Local energies for the spin-1/2 XXZ model on a graph of eight sites and twelve bonds

The bonds ⟨ij⟩ are 1–2, 1–3, 2–4, 2–5, 2–6, 3–4, 3–7, 3–8, 5–6, 5–8, 6–7, 7–8. H = Σ J [Δ SᵢᶻSⱼᶻ − SᵢˣSⱼˣ − SᵢʸSⱼʸ], in the sector whose total Sᶻ is N below its maximum. Enclose the lowest eigenvalue E₀ for
  (a) N = 3; J = 4; Δ = 1
  (b) N = 3; J = 4; Δ = −1/2

Bounds are rounded outwards (lower ones down, upper ones up). Percentages come from the rounded numbers as printed.

(a) No off-diagonal element is positive, so by Perron–Frobenius some ground state is nonnegative and has every symmetry. Up to the site permutations (1 4), (5 6)(7 8) and (2 3)(5 7)(6 8), the amplitudes (with their weights) are ψ₁ on ↓↓↓↑↑↑↑↑ (2), ψ₂ on ↓↓↑↓↑↑↑↑ (2), ψ₃ on ↓↓↑↑↓↑↑↑ (8), ψ₄ on ↓↓↑↑↑↑↓↑ (8), ψ₅ on ↓↑↑↓↓↑↑↑ (4), ψ₆ on ↓↑↑↑↓↓↑↑ (4), ψ₇ on ↓↑↑↑↓↑↓↑ (4), ψ₈ on ↓↑↑↑↓↑↑↓ (4), ψ₉ on ↑↓↓↑↓↑↑↑ (4), ψ₁₀ on ↑↓↑↑↓↓↑↑ (2), ψ₁₁ on ↑↓↑↑↓↑↓↑ (4), ψ₁₂ on ↑↓↑↑↓↑↑↓ (4), ψ₁₃ on ↑↓↑↑↑↑↓↓ (2), ψ₁₄ on ↑↑↑↑↓↓↓↑ (4). The weight w counts the configurations that share an amplitude. H is symmetric for the squared norm Σ wψ², and ⟨H⟩ = Σ wψ(Hψ)/Σ wψ². On the amplitudes, H acts as
  (Hψ)₁ = −4ψ₂ − 8ψ₄
  (Hψ)₂ = −4ψ₁ + 4ψ₂ − 4ψ₅
  (Hψ)₃ = −2ψ₄ − 2ψ₅ − 2ψ₆ − 2ψ₉
  (Hψ)₄ = −2ψ₁ − 2ψ₃ − 4ψ₄ − 2ψ₅ − 2ψ₇ − 2ψ₈ − 2ψ₉
  (Hψ)₅ = −2ψ₂ − 4ψ₃ − 4ψ₄ − 6ψ₅
  (Hψ)₆ = −4ψ₃ − 4ψ₇ − 2ψ₁₀ − 2ψ₁₃
  (Hψ)₇ = −4ψ₄ − 4ψ₆ − 4ψ₇ − 4ψ₈ − 4ψ₁₁
  (Hψ)₈ = −4ψ₄ − 4ψ₇ − 4ψ₁₂
  (Hψ)₉ = −4ψ₃ − 4ψ₄ − 10ψ₉ − 2ψ₁₁ − 2ψ₁₂ − 2ψ₁₃
  (Hψ)₁₀ = −4ψ₆ + 4ψ₁₀ − 4ψ₁₁
  (Hψ)₁₁ = −4ψ₇ − 2ψ₉ − 2ψ₁₀ − 4ψ₁₁ − 4ψ₁₂ − 2ψ₁₃ − 2ψ₁₄
  (Hψ)₁₂ = −4ψ₈ − 2ψ₉ − 4ψ₁₁ − 2ψ₁₄
  (Hψ)₁₃ = −4ψ₆ − 4ψ₉ − 4ψ₁₁ − 4ψ₁₃ − 4ψ₁₄
  (Hψ)₁₄ = −2ψ₁₁ − 2ψ₁₂ − 2ψ₁₃ − 2ψ₁₄
The row sums are −12, −4, −8, −16, −16, −12, −20, −12, −24, −4, −20, −12, −20, −8, so E₀ ≥ −24 (Gershgorin).

For any positive ψ, the lowest level is a weighted average of the entry-by-entry ratios Hψ/ψ, as the overlap of ψ with that nonnegative ground state shows. So the least ratio is a lower bound (Barta), while ⟨H⟩ is an upper bound. ψ = (2, 1, 2, 3, 2, 3, 5, 3, 6, 2, 5, 3, 5, 2) gives Hψ = (−28, −12, −28, −52, −34, −42, −76, −44, −106, −24, −82, −48, −84, −30), with ratios of about −14, −12, −14, −17.33, −17, −14, −15.2, −14.67, −17.67, −12, −16.4, −16, −16.8, −15. The least gives E₀ ≥ −53/3 ≥ −17.6667, and ⟨H⟩ = (−112 − 24 − 448 − 1248 − 272 − 504 − 1520 − 528 − 2544 − 96 − 1640 − 576 − 840 − 240)/(8 + 2 + 32 + 72 + 16 + 36 + 100 + 36 + 144 + 8 + 100 + 36 + 50 + 16) = −662/41 ≤ −16.1463.

ψ = (6, 3, 5, 9, 6, 7, 12, 7, 19, 4, 13, 8, 14, 5) gives Hψ = (−84, −36, −82, −146, −98, −104, −192, −116, −316, −64, −216, −128, −232, −80), with ratios of about −14, −12, −16.4, −16.22, −16.33, −14.86, −16, −16.57, −16.63, −16, −16.62, −16, −16.57, −16. The least gives E₀ ≥ −316/19 ≥ −16.6316, and ⟨H⟩ = (−1008 − 216 − 3280 − 10512 − 2352 − 2912 − 9216 − 3248 − 24016 − 512 − 11232 − 4096 − 6496 − 1600)/(72 + 18 + 200 + 648 + 144 + 196 + 576 + 196 + 1444 + 32 + 676 + 256 + 392 + 100) = −3668/225 ≤ −16.3022.

Hence −16.6316 ≤ E₀ ≤ −16.3022, a gap of 3.2% of the trial energy's depth below the best unsymmetrized configuration (at −6). Numerically (uncertified) E₀ ≈ −16.3285, so the lower bound has 92% of the slack.

(b) Now
  (Hψ)₁ = −4ψ₂ − 8ψ₄
  (Hψ)₂ = −4ψ₁ − 2ψ₂ − 4ψ₅
  (Hψ)₃ = −3ψ₃ − 2ψ₄ − 2ψ₅ − 2ψ₆ − 2ψ₉
  (Hψ)₄ = −2ψ₁ − 2ψ₃ − ψ₄ − 2ψ₅ − 2ψ₇ − 2ψ₈ − 2ψ₉
  (Hψ)₅ = −2ψ₂ − 4ψ₃ − 4ψ₄ − 3ψ₅
  (Hψ)₆ = −4ψ₃ − 4ψ₇ − 2ψ₁₀ − 2ψ₁₃
  (Hψ)₇ = −4ψ₄ − 4ψ₆ + 2ψ₇ − 4ψ₈ − 4ψ₁₁
  (Hψ)₈ = −4ψ₄ − 4ψ₇ − 4ψ₁₂
  (Hψ)₉ = −4ψ₃ − 4ψ₄ − ψ₉ − 2ψ₁₁ − 2ψ₁₂ − 2ψ₁₃
  (Hψ)₁₀ = −4ψ₆ − 2ψ₁₀ − 4ψ₁₁
  (Hψ)₁₁ = −4ψ₇ − 2ψ₉ − 2ψ₁₀ + 2ψ₁₁ − 4ψ₁₂ − 2ψ₁₃ − 2ψ₁₄
  (Hψ)₁₂ = −4ψ₈ − 2ψ₉ − 4ψ₁₁ − 2ψ₁₄
  (Hψ)₁₃ = −4ψ₆ − 4ψ₉ − 4ψ₁₁ + 2ψ₁₃ − 4ψ₁₄
  (Hψ)₁₄ = −2ψ₁₁ − 2ψ₁₂ − 2ψ₁₃ − 5ψ₁₄
The row sums are −12, −10, −11, −13, −13, −12, −14, −12, −15, −10, −14, −12, −14, −11, so E₀ ≥ −15.

ψ = (4, 3, 4, 5, 4, 5, 6, 5, 6, 4, 6, 5, 6, 4) gives Hψ = (−52, −38, −52, −63, −54, −60, −72, −64, −76, −52, −72, −64, −72, −54), with ratios of about −13, −12.67, −13, −12.6, −13.5, −12, −12, −12.8, −12.67, −13, −12, −12.8, −12, −13.5. The least gives E₀ ≥ −27/2 = −13.5, and ⟨H⟩ = (−416 − 228 − 1664 − 2520 − 864 − 1200 − 1728 − 1280 − 1824 − 416 − 1728 − 1280 − 864 − 864)/(32 + 18 + 128 + 200 + 64 + 100 + 144 + 100 + 144 + 32 + 144 + 100 + 72 + 64) = −8438/671 ≤ −12.5752.

ψ = (10, 8, 10, 12, 11, 11, 13, 12, 14, 9, 13, 12, 13, 10) gives Hψ = (−128, −100, −126, −152, −137, −136, −166, −148, −178, −114, −166, −148, −166, −126), with ratios of about −12.8, −12.5, −12.6, −12.67, −12.45, −12.36, −12.77, −12.33, −12.71, −12.67, −12.77, −12.33, −12.77, −12.6. The least gives E₀ ≥ −64/5 = −12.8, and ⟨H⟩ = (−2560 − 1600 − 10080 − 14592 − 6028 − 5984 − 8632 − 7104 − 9968 − 2052 − 8632 − 7104 − 4316 − 5040)/(200 + 128 + 800 + 1152 + 484 + 484 + 676 + 576 + 784 + 162 + 676 + 576 + 338 + 400) ≤ −12.5997.

Hence −12.8 ≤ E₀ ≤ −12.5997, a gap of 1.9% of the trial energy's depth below the best unsymmetrized configuration (at −2). Numerically E₀ ≈ −12.6018, so the lower bound has 99% of the slack.